Delsarte–Yudin bounds for 47 particles on the sphere S⁴ with the Riesz repulsion 1/r⁴

N = 47 classical particles lie on the unit sphere in ℝ⁵, and r is the chord between two. The energy E sums 1/r⁴ over all 1081 pairs, and E₀ is its minimum.

Bounds are rounded outwards (lower ones down, upper ones up). Gaps come from the printed bounds, and shares of the gap are rounded so that they add up.

With t = x·y = 1 − r²/2, a pair has f(t) = 1/(2 − 2t)². The zonal polynomials of S⁴ are P₁ = t, P₂ = (5t² − 1)/4, P₃ = (7t³ − 3t)/4, P₄ = (21t⁴ − 14t² + 1)/8, P₅ = (33t⁵ − 30t³ + 5t)/8, P₆ = (429t⁶ − 495t⁴ + 135t² − 5)/64, … By the addition theorem, each structure factor S_k = 1 + (2/47) Σ_pairs P_k(t) is a sum of squares. For h = Σ c_k P_k,
E = 1104.5 c₀ − 23.5 h(1) + Σ_pairs (f − h) + 23.5 Σ_(k≥1) c_k S_k,
so E₀ ≥ 1104.5 c₀ − 23.5 h(1) if h ≤ f and c₁, c₂, … ≥ 0.

Where should h touch f? The uniform moments are ⟨t^j⟩ = 0, 1/5, 0, 3/35, 0, 1/21, … If S₁ to S_m vanished, a particle's 46 partners would have Σ t^j = 47⟨t^j⟩ − 1 = −1, 42/5, −1, 106/35, −1, 26/21, … up to j = m. Rule m, the Gauss or Radau quadrature for these sums, puts w partners at each root t of a polynomial. As f's derivatives are nonnegative, its Hermite interpolant there is an h ≤ f. Each has c_k ≥ 0, and proves E₀ ≥ 23.5 Σ w f. The last column is the rule's own 1 + Σ w P_(m+1)(t), which no real configuration can make negative. All entries are calculated from the unrounded t and w.
m | polynomial | t (w) | f(t) | lower bound | S_(m+1)
1 | 46t + 1 | −0.022 (46) | 0.2395 | 258 | −10
2 | (t + 1)(225t − 37) | −1 (7.35), 0.164 (38.65) | 0.06250, 0.3581 | 336 | −11
3 | 205t² + 20t − 37 | −0.476 (21.55), 0.379 (24.45) | 0.1147, 0.6480 | 430.4 | −3.7
4 | (t + 1)(259t² − 34t − 37) | −1 (1.98), −0.318 (24.49), 0.449 (19.52) | 0.06250, 0.1439, 0.8242 | 463.9 | −2.9
5 | 189t³ + 70t² − 61t − 10 | −0.717 (7.76), −0.149 (22.33), 0.496 (15.91) | 0.08476, 0.1895, 0.9835 | 482.59 | 0.38
At m = 6 the rule needs w = −0.56 at t = −1. Rule 5 has S₇ = 4.0, S₈ = 1.6, S₉ = −1.3, S₁₀ = 0.90, S₁₁ = 1.4.

For an explicit h of degree 5, round the nodes to −0.7, −0.7, −0.1, −0.1, 0.5, 0.5 (doubled where h is tangent). Calculated unrounded and shown to 5 decimals, f's divided differences are
order 0: 0.08651, 0.08651, 0.20661, 0.20661, 1, 1
order 1: 0.10177, 0.20018, 0.37566, 1.32231, 4
order 2: 0.16401, 0.29247, 1.57776, 4.46281
order 3: 0.21409, 1.07108, 4.80841
order 4: 0.71415, 3.11445
order 5: 2.00024
h = 0.08651 + 0.10177(t + 0.7) + 0.16401(t + 0.7)² + 0.21409(t + 0.7)²(t + 0.1) + 0.71415(t + 0.7)²(t + 0.1)² + 2.00024(t + 0.7)²(t + 0.1)²(t − 0.5)
= 0.2472 + 0.44404t + 0.48612t² + 1.31674t³ + 2.91442t⁴ + 2.00024t⁵
= 0.59423 + 1.4846 P₁ + 1.94326 P₂ + 1.79151 P₃ + 1.11026 P₄ + 0.48491 P₅.
Here f − h = (t + 0.7)²(t + 0.1)²(t − 0.5)² f⁽⁶⁾(ξ)/720 ≥ 0, h(1) = 7.4088 and E₀ ≥ 482.2.

Rule 5 violates S₉ ≥ 0. Linear programs go further, with h ≤ f proved in interval arithmetic.
degree | k > 5 held at S_k ≈ 0 | nearest shells t (w) with w ≥ 0.01, uncertified | lower bound | next S_k ≤ −0.002 (k ≤ 20) | seconds
9 | 9 | −0.444 (7.3), −0.086 (18.47), 0.503 (15.25) | 484.59 | S₁₀ = −0.049 | 0.03
10 | 9, 10 | −0.434 (7.37), −0.084 (18.27), 0.503 (15.25) | 484.60 | – | 0.04

The best of 1000 numerical descents has, numerically, 47 inequivalent sites, with t from −0.877 to 0.597. Its verified energy gives 484.60 ≤ E₀ ≤ 490.90. Relative to the upper bound, the gap is 47% at degree 1, 32% at 2, 12% at 3, 5.5% at 4, 1.7% at 5, 1.3% at 9 and 1.3% at 10.

Of the remaining gap of 6.30, Σ (f − h) supplies 71.0% (all shares are uncertified, and from unrounded values). Here the trial's pairs are assigned to the relaxed optimum's nearest shell in t:
r | partners, relaxed | partners, trial | share of gap
0.997 | 15.2 | 15.53 | 53.5%
1.473 | 18.3 | 16.34 | 11.9%
1.693 | 7.37 | 9.02 | 1.7%
1.881 | 5.11 | 5.11 | 3.9%
The S_k supply 29.0%. Forbidding P_k at degree 10 adds the last column to the relative gap. A 0 means zero within the solvers' tolerance.
k | c_k | relaxed S_k | trial S_k | share of gap | loss
1 | 1.47 | 0 | 3.4×10⁻⁶ | under 0.1% | 76%
2 | 1.92 | 0 | 0.00082 | 0.6% | 42%
3 | 1.75 | 0 | 0.0029 | 1.9% | 26%
4 | 1.07 | 0 | 0.0099 | 4.0% | 11%
5 | 0.447 | 0 | 0.049 | 8.1% | 3.5%
6 | 0 | 0.79 | 1.2 | 0% | 0
7 | 0 | 3.2 | 2.7 | 0% | 0
8 | 0 | 1.5 | 1.0 | 0% | 0
9 | 0.0787 | 0 | 0.46 | 13.6% | 0.41%
10 | 0.00326 | 0 | 0.68 | 0.8% | 0.00039%

No slack term can exceed the gap, so a ground state has every r ≥ 0.55 (by interval bounds on the last f − h; the trial's least is 0.898) and S₁ ≤ 6.30/(23.5c₁) ≤ 0.19, or |Σx| ≤ 3.0.